Densest packings on the rectangular lattice that avoid given separations

The infinite rectangular lattice consists of the integer points (x, y), with metric R² = x² + 2y². Each site has an occupation n = 0 or 1. Pairs fall into symmetry classes, and no two particles may form a pair of an excluded class.

class | R² | example | pairs per site
1 | 1 | (0,0) to (1,0) | 1
2 | 2 | (0,0) to (0,1) | 1
3 | 3 | (0,0) to (1,1) | 2
4 | 4 | (0,0) to (2,0) | 1
5 | 6 | (0,0) to (2,1) | 2
6 | 8 | (0,0) to (0,2) | 1
7 | 9 | (0,0) to (1,2) | 2
7′ | 9 | (0,0) to (3,0) | 1

Bound the greatest density θ of this hard-core gas, over all configurations, when the excluded classes are {1, 2, 3, 4, 5}, {1, 2, 3, 4, 5, 6}, {1, 2, 3, 4, 5, 6, 7} or {1, 2, 3, 4, 5, 6, 7, 7′}.

An inequality that holds in every state of a small cluster can be averaged over all the cluster's symmetry images. That makes it a linear constraint on θ = ⟨n⟩ in any configuration, periodic or not. Below, a, b, c, … are the values on a cluster's sites, in order, and brackets give the classes of their pairs.

Excluding {1, 2, 3, 4, 5}.
On the pair a (0,0), b (1,0) [excluded], ⟨(1−a)(1−b)⟩ = 1 − 2θ ≥ 0. Hence θ ≤ 1/2.
On the right triangle a (0,0), b (1,0), c (0,1) [all pairs excluded], only one particle fits, so 1 − 3θ ≥ 0. Hence θ ≤ 1/3.
On a (0,0), b (1,0), c (2,0), d (0,1), e (1,1), f (2,1) [all pairs excluded], only one particle fits, so 1 − 6θ ≥ 0. Hence θ ≤ 1/6.
With particles only where 2x + 3y ≡ 0 mod 6 (6-site cell), θ = 1/6 is attained.

Excluding {1, 2, 3, 4, 5, 6}. The bound θ ≤ 1/6 still holds.
With particles only where 2x − y ≡ 0 mod 6 (6-site cell), θ = 1/6 is attained.

Excluding {1, 2, 3, 4, 5, 6, 7}.
On a (−1,0), b (0,0), c (1,0), d (2,0), e (−1,1), f (0,1), g (1,1), k (2,1), l (0,2), m (1,2), add these lines, whose means follow the arrows:
  −(b + c + e + f + g + k + l + m) → −8θ
  ek − ad → 0, in a further class 7′, with R² = 9
Over 17 allowed states the least sum is −1, so 1 − 8θ ≥ 0. Hence θ ≤ 1/8.
With particles only at (0,0), with periods (2,2), (2,−2) (8-site cell), θ = 1/8 is attained.

Excluding {1, 2, 3, 4, 5, 6, 7, 7′}. The bound θ ≤ 1/8 still holds.
With the same packing, θ = 1/8 is attained.

excluded classes | sites in the largest cluster that the bound uses | upper bound | packing's density | gap relative to that density
{1, 2, 3, 4, 5} | 6 | 1/6 | 1/6 | 0
{1, 2, 3, 4, 5, 6} | 6 | 1/6 | 1/6 | 0
{1, 2, 3, 4, 5, 6, 7} | 10 | 1/8 | 1/8 | 0
{1, 2, 3, 4, 5, 6, 7, 7′} | 10 | 1/8 | 1/8 | 0